Density-matrix bounds for the ketenyl radical (HCCO) as the C2–O bond stretches, (9e, 8o)

The model geometry is linear, with these bond lengths in Å: C1–C2 1.27; C2–O 1.18; C1–H 1.07. From there C2–O is set to r = 1, 1.18, 1.4, 1.7, 2, 2.4 and 3 Å, the pieces moving rigidly. At each point H is the Coulomb Hamiltonian of 9 electrons in the 8 natural orbitals of a ²B₂ CASSCF/def2-SVP solution, with 6 inner orbitals (6 a₁) kept full. This finite model is defined by its integrals in double precision, and its lower bounds say nothing about the continuum.

Orbitals at 1.18 Å (C2v labels; main atomic weights):
1 (b₁): π(C1–C2, C2–O); C2 2p 47%, C1 2p 32%
2 (a₁): σ(C2–O); O 2p 64%, C2 2p 21%
3 (b₁): nonbonding π; O 2p 63%, C1 2p 36%
4 (b₂): π(C2–O); O 2p 58%, C2 2p 36%
5 (b₂): mixed π; C1 2p 67%, O 2p 23%
6 (b₁): π*(C1–C2, C2–O); C2 2p 51%, C1 2p 29%
7 (b₂): π*(C1–C2, C2–O); C2 2p 50%, C1 2p 24%
8 (a₁): σ*(C2–O); C2 2s 33%, O 2p 21%, C2 2p 20%, non-valence 11%

E(r) is H's lowest doublet eigenvalue, in millihartree (mEh) from −150.948 hartree. The correlation energy will mean its depth below Φ, the high-spin determinant of these orbitals with most weight in that state. How do the lower bounds hold up along this path, and what do they prove about its shape?

Energy bounds are rounded outwards (lower ones down, upper ones up). The gaps and percentages that follow come from the printed numbers.

⟨H⟩ is linear in the one- and two-electron density matrices (the moments), so its minimum under conditions that every state obeys is a lower bound, here certified in interval arithmetic. The minimizing moments are called the optimum. With annihilators a, occupations n = a†a and their total N, ⟨B†B⟩ ≥ 0 for any linear combination B of monomials aa (D), a†a† (Q) or a†a (G). For aaa (T1) or a†aa (T2), the three-electron terms cancel in ⟨B†B + BB†⟩ ≥ 0. With S_z = S = 1/2, the sum rules are ⟨X(N↑ − 5)⟩ = ⟨X(N↓ − 4)⟩ = ⟨XS₊⟩ = 0 for X = 1 or a†a.

Full CI gives the trial state Ψ (²B₂), which is numerically exact, so the gaps below are the lower bounds' own slack.
r | natural occupations | weight of Φ | correlation energy | E ≤
1 Å | 1.99 1.99 1.97 1.97 1.00 0.04 0.03 0.01 | 0.96 | 105 | −43.057
1.18 Å | 1.98 1.98 1.96 1.95 1.00 0.06 0.05 0.02 | 0.93 | 133 | −132.929
1.4 Å | 1.97 1.96 1.94 1.91 1.01 0.08 0.07 0.04 | 0.88 | 161 | −89.40
1.7 Å | 1.99 1.92 1.91 1.90 1.01 0.10 0.08 0.08 | 0.86 | 148 | −10.41
2 Å | 2.00 1.91 1.91 1.75 1.00 0.26 0.09 0.09 | 0.78 | 175 | 40.446
2.4 Å | 2.00 1.90 1.90 1.43 1.00 0.57 0.10 0.10 | 0.59 | 240 | 70.267
3 Å | 2.00 1.90 1.90 1.15 1.00 0.85 0.10 0.10 | 0.41 | 330 | 79.022
At 2.4 Å and 3 Å, Φ is a poor reference. It may lie well above the Hartree–Fock determinant, which would make the relative gaps there look smaller.

Lower bounds, with each gap as a share of the correlation energy:
r | DQ | DQG | DQG+T1 | DQG+T1+T2
1 Å | −584 (515%) | −56.07 (12%) | −49.07 (5.7%) | −43.469 (0.39%)
1.18 Å | −857 (544%) | −153.1 (15%) | −143.01 (7.6%) | −133.750 (0.62%)
1.4 Å | −1048 (595%) | −117.4 (17%) | −104.57 (9.4%) | −91.49 (1.3%)
1.7 Å | −1358 (911%) | −35.7 (17%) | −24.43 (9.5%) | −12.93 (1.7%)
2 Å | −1524 (894%) | 17.8 (13%) | 29.87 (6.0%) | 38.484 (1.1%)
2.4 Å | −1650 (717%) | 49.7 (8.6%) | 62.89 (3.1%) | 68.671 (0.67%)
3 Å | −1776 (562%) | 61.30 (5.4%) | 73.56 (1.7%) | 77.595 (0.43%)
mean seconds | 0.3 | 0.4 | 0.9 | 7.3

Next is the DQG optimum, uncertified. An eigenvalue is the least value of a condition's mean square over B with coefficients of norm 1 (– if above −10⁻⁵). At every point another doublet is so close that the optimum may resemble a mixture of states.
r | DQG gap | largest difference from Ψ's occupations | T1 eigenvalue | T2 eigenvalue | gap closed by T1
1 Å | 13.013 | 0.38 | −0.0093 | −0.012 | 54%
1.18 Å | 20.171 | 0.40 | −0.014 | −0.018 | 50%
1.4 Å | 28.0 | 0.41 | −0.022 | −0.023 | 46%
1.7 Å | 25.29 | 0.36 | −0.025 | −0.028 | 45%
2 Å | 22.646 | 0.21 | −0.026 | −0.043 | 53%
2.4 Å | 20.567 | 0.079 | −0.041 | −0.050 | 64%
3 Å | 17.722 | 0.067 | −0.026 | −0.040 | 69%

At 1.18 Å, Ψ has the leading weights |22221000⟩ 0.928, |22211010⟩ 0.0076, |22021200⟩ 0.0076 (digits are occupations of that point's natural orbitals, in order). The DQG optimum violates T1, for example on orbitals 1 [π(C1–C2, C2–O)], 3 [nonbonding π] and 6 [π*(C1–C2, C2–O)]. For B = a₆↓a₃↓a₁↓ (braces are anticommutators), {B†, B} = n₁↓n₃↓n₆↓ + (1−n₁↓)(1−n₃↓)(1−n₆↓) = 1 − n₁↓ − n₃↓ − n₆↓ + n₁↓n₃↓ + n₁↓n₆↓ + n₃↓n₆↓ has the mean 0.001 in Ψ, but −0.014 in that optimum. Alone, this inequality gives E ≥ −152.43, closing 3.3% of the gap.

That optimum also violates T2, for example on orbitals 3 [nonbonding π], 5 [mixed π] and 6 [π*(C1–C2, C2–O)]. For B = a†₅↓a₆↑a₃↑, {B†, B} = n₃↑(1−n₅↓)n₆↑ + (1−n₃↑)n₅↓(1−n₆↑) = n₅↓ − n₃↑n₅↓ + n₃↑n₆↑ − n₅↓n₆↑ has the mean 0.009 in Ψ, but −0.004 in that optimum. Alone, this inequality gains next to nothing.

At 1.4 Å, where the DQG gap is largest in mEh, Ψ has the leading weights |22221000⟩ 0.881, |22211010⟩ 0.025, |22021200⟩ 0.013. The DQG optimum violates T1, for example on orbitals 4 [π(C1–C2, C2–O)], 5 [mixed π] and 7 [π*(C1–C2, C2–O)]. For B = a₇↓a₅↓a₄↓, {B†, B} = n₄↓n₅↓n₇↓ + (1−n₄↓)(1−n₅↓)(1−n₇↓) = 1 − n₄↓ − n₅↓ − n₇↓ + n₄↓n₅↓ + n₄↓n₇↓ + n₅↓n₇↓ has the mean 0.002 in Ψ, but −0.021 in that optimum. Alone, this inequality gives E ≥ −116.6, closing 2.9% of the gap.

That optimum also violates T2, for example on orbitals 1 [π(C2–O)], 3 [mixed π], 4 [π(C1–C2, C2–O)] and 6, 7 [π*(C1–C2, C2–O)]. Take B₁ = a†₄↓a₃↓a₁↓ and B₂ = a†₇↓a₆↓a₃↓.
rounded mean of | Ψ | DQG
{B₁†, B₁} = n₁↓n₃↓(1−n₄↓) + (1−n₁↓)(1−n₃↓)n₄↓ = n₄↓ + n₁↓n₃↓ − n₁↓n₄↓ − n₃↓n₄↓ | 0.054 | 0.020
{B₂†, B₂} = n₃↓n₆↓(1−n₇↓) + (1−n₃↓)(1−n₆↓)n₇↓ | 0.011 | −0.004
{B₁†, B₂} = −[n₃↓ + (1−n₃↓)]a†₁↓a†₇↓a₆↓a₄↓ = −a†₁↓a†₇↓a₆↓a₄↓ | −0.009 | −0.017
The last column's −0.004 for B₂ is already impossible, and the cross term makes it worse. For B = B₁ + B₂, ⟨B†B + BB†⟩ = 0.020 − 0.004 − 2×0.017 = −0.018, against 0.047 in Ψ. Alone, this 2×2 block gives E ≥ −117.0, closing 1.4% of the gap.

At 3 Å, Ψ has the leading weights |22221000⟩ 0.408, |22201200⟩ 0.273, |22211100⟩ 0.203. The DQG optimum violates T1, for example on orbitals 4 [σ(C2–O)] and 6 [σ*(C2–O)]. For B = a₆↓a₆↑a₄↓, {B†, B} = n₄↓n₆↑n₆↓ + (1−n₄↓)(1−n₆↑)(1−n₆↓) = 1 − n₄↓ − n₆↑ − n₆↓ + n₄↓n₆↑ + n₄↓n₆↓ + n₆↑n₆↓ has the rounded mean 0.000 in Ψ, but −0.016 in that optimum. Alone, this inequality, the better of two tried, gives E ≥ 61.37, closing 0.4% of the gap.

One point's lower bound and another's upper bound enclose E(3 Å) − E(1.18 Å), which the trial energies put at 211.951.
conditions | at least | at most | width over that
DQG | 61.30 − (−132.929) = 194.229 | 79.022 − (−153.1) = 232.122 | 18%
DQG+T1 | 73.56 − (−132.929) = 206.489 | 79.022 − (−143.01) = 222.032 | 7.3%
DQG+T1+T2 | 77.595 − (−132.929) = 210.524 | 79.022 − (−133.750) = 212.772 | 1.1%
DQG proves that 1.18 Å is the lowest of these points in this orbital space, whereas DQ cannot rule out 1 Å, 1.4 Å, 1.7 Å, 2 Å, 2.4 Å or 3 Å.